Temple and Schur bounds for Mn₃Cr₂ as an edge-capped cubane

Sites 1, 3, 4 are Mn²⁺ (s = 5/2); sites 2, 5 are Cr³⁺ (s = 3/2). H = Σ J Sᵢ·Sⱼ over 8 bonds (model values, cm⁻¹):
J = 9 on 2–3
J = 8 on 1–2, 2–4
J = 5 on 2–5
J = 4 on 1–3, 1–4, 1–5
J = 2 on 3–4
Bound E(S), the lowest energy of total spin S, and find the ground state's spin.

Bounds are rounded outwards (lower ones down, upper ones up), and the squared elements w and the terms of Schur's sum are rounded up. Errors and differences come from the printed numbers.

With S(…) summing spins, H is H₀ = 2 S₃·S₄ + 4 S₁·S(3,4,5) + 8 S(1,3,4,5)·S₂ plus V = S₂·S₃ − 3 S₂·S₅. If S(3,4), S(3,4,5) and S(1,3,4,5) have spins a, b and c, H₀ has Kambe's levels ε = a(a+1) − 2 b(b+1) − 2 c(c+1) + 4 S(S+1) − 50. Piece by piece,
  S₂·S₃ ≥ −(3/2)×(5/2 + 1) = −5.25
  −3 S₂·S₅ ≥ −3×(3/2)×(3/2) = −6.75
So V ≥ −5.25 − 6.75 = −12.

By Weyl, a sector's nth level is at least its nth ε − 12; ρ is this bound for n = 2. Its first Kambe state has ⟨H⟩ = η ≥ E, where each bond of V adds J × projection factors × the dot product of the groups it joins. V's squared elements w to other states follow from 6j symbols, and only nonzero ones are listed. Temple gives E ≥ η − Σw/(ρ − η) if η < ρ. The Schur complement gives E ≥ L if L < ρ and Σ w/(ε − 12 − L) ≤ η − L.

S = 5/2, 66 multiplets: (a, b, c) = (5, 13/2, 4) at ε = −122.5, (4, 11/2, 4) at −106.5, (5, 11/2, 4) at −96.5, (3, 9/2, 4) at −92.5, …
  η = −122.5 + 1×(15/26)×(−15/2) − 3×(9/26)×(−15/2) = −3095/26, between −119.0385 and −119.0384, and ρ = −118.5.
  To (4, 11/2, 4) at −106.5: w < 0.3156
  To (5, 11/2, 4) at −96.5: w = (1 + 2×3)²×1575/21632 < 3.568
  To (4, 11/2, 3) at −90.5: w = 175/128 < 1.368
  To (5, 11/2, 3) at −80.5: w = (1 + 2×3)²×525/1664 < 15.46
  Temple: E ≥ −119.0385 − 20.7116/0.5384 ≥ −157.508, worse than Weyl's −134.5.
  Schur: L = −120.17 works, as 0.3156/1.67 + 3.568/11.67 + 1.368/17.67 + 15.46/27.67 ≤ 0.189 + 0.3058 + 0.0775 + 0.5588 = 1.1311 ≤ 1.1315.

S = 7/2, 68 multiplets: (a, b, c) = (5, 13/2, 5) at ε = −114.5, (4, 11/2, 5) at −98.5, (5, 13/2, 4) at −94.5, (5, 11/2, 5) at −88.5, …
  η = −114.5 + 1×(35/78)×(−9) − 3×(7/26)×(−9) = −2893/26, between −111.26924 and −111.26923, and ρ = −110.5.
  To (4, 11/2, 5) at −98.5: w < 0.38943
  To (5, 13/2, 4) at −94.5: w = (5×1 − 3×3)²×63/2704 < 0.37279
  To (5, 11/2, 5) at −88.5: w = (1 + 2×3)²×243/2704 < 4.4035
  To (4, 11/2, 4) at −78.5: w < 1.4135
  To (5, 11/2, 4) at −68.5: w = (1 + 2×3)²×441/1352 < 15.983
  Temple: E ≥ −111.26924 − 22.56222/0.76923 ≥ −140.601, worse than Weyl's −126.5.
  Schur: L = −112.463 works, as 0.38943/1.963 + 0.37279/5.963 + 4.4035/11.963 + 1.4135/21.963 + 15.983/31.963 ≤ 0.19839 + 0.06252 + 0.3681 + 0.06436 + 0.50005 = 1.19342 ≤ 1.19376.

S = 3/2, 52 multiplets: (a, b, c) = (4, 11/2, 3) at ε = −110.5, (5, 11/2, 3) at −100.5, (3, 9/2, 3) at −96.5, (4, 9/2, 3) at −88.5, …
  η = −110.5 + 1×(13/22)×(−6) − 3×(39/88)×(−6) = −4667/44, between −106.0682 and −106.0681, and ρ = −112.5.
  To (5, 11/2, 3) at −100.5: w < 0.1814
  To (3, 9/2, 3) at −96.5: w < 0.9091
  To (4, 9/2, 3) at −88.5: w = (1 + 2×3)²×27/242 < 5.467
  To (3, 9/2, 2) at −84.5: w = 2
  To (5, 9/2, 3) at −78.5: w < 0.0005166
  To (4, 9/2, 2) at −76.5: w = (1 + 2×3)²×27/110 < 12.03
  To (5, 9/2, 2) at −66.5: w < 0.001137
  Temple fails, as η ≥ ρ.
  Schur: L = −112.536 works, as 0.1814/0.036 + 0.9091/4.036 + 5.467/12.036 + 2/16.036 + 0.0005166/22.036 + 12.03/24.036 + 0.001137/34.036 ≤ 5.0389 + 0.2253 + 0.4543 + 0.1248 + 0.0001 + 0.5005 + 0.0001 = 6.344 ≤ 6.4678.

S = 9/2, 61 multiplets: (a, b, c) = (5, 13/2, 6) at ε = −102.5, (4, 11/2, 6) at −86.5, (5, 13/2, 5) at −78.5, (5, 11/2, 6) at −76.5, …
  η = −102.5 + 1×(205/546)×(−21/2) − 3×(41/182)×(−21/2) = −2583/26, between −99.3462 and −99.3461, and ρ = −98.5.
  To (4, 11/2, 6) at −86.5: w < 0.3606
  To (5, 13/2, 5) at −78.5: w = (5×1 − 3×3)²×60/1859 < 0.5165
  To (5, 11/2, 6) at −76.5: w = (1 + 2×3)²×225/2704 < 4.078
  To (4, 11/2, 5) at −62.5: w < 1.476
  To (5, 11/2, 5) at −52.5: w = (1 + 2×3)²×10125/29744 < 16.68
  Temple: E ≥ −99.3462 − 23.1111/0.8461 ≥ −126.662, worse than Weyl's −114.5.
  Schur: L = −100.446 works, as 0.3606/1.946 + 0.5165/9.946 + 4.078/11.946 + 1.476/25.946 + 16.68/35.946 ≤ 0.1854 + 0.052 + 0.3414 + 0.0569 + 0.4641 = 1.0998 ≤ 1.0998.

Diagonalization certifies −119.6673 ≤ E(5/2) ≤ −119.6672. Errors from that upper end, relative to η − E ≈ −119.0384 + 119.6672 = 0.6288, with Schur and Ritz keeping the lowest Kambe states exactly:
  Weyl: ≥ −134.5 (2359%)
  Temple: ≥ −157.508 (6018%)
  1 state: ≥ −120.17 (80%), ≤ −119.0384 (100%)
  2 states: ≥ −120.009 (54%), ≤ −119.057 (97.0%)
  3 states: ≥ −119.865 (31%), ≤ −119.214 (72%)
  5 states: ≥ −119.827 (25%), ≤ −119.260 (65%)
  9 states: ≥ −119.6711 (0.62%), ≤ −119.651 (2.6%)
  17 states: ≥ −119.6700 (0.45%), ≤ −119.654 (2.1%)
Second-order perturbation theory, −119.0384 − 0.3156/16 − 3.568/26 − 1.368/32 − 15.46/42 ≈ −119.606, is too high by 9.7% of η − E.

For other spins Weyl gives E(1/2) ≥ −108.5 from (3, 9/2, 2), E(11/2) ≥ −98.5 from (5, 13/2, 7), E(13/2) ≥ −78.5 from (5, 13/2, 8), and no less for the rest. So S = 5/2 is lowest, by between −112.536 + 119.6672 = 7.1312 and −111.26923 + 119.6673 = 8.39807 cm⁻¹.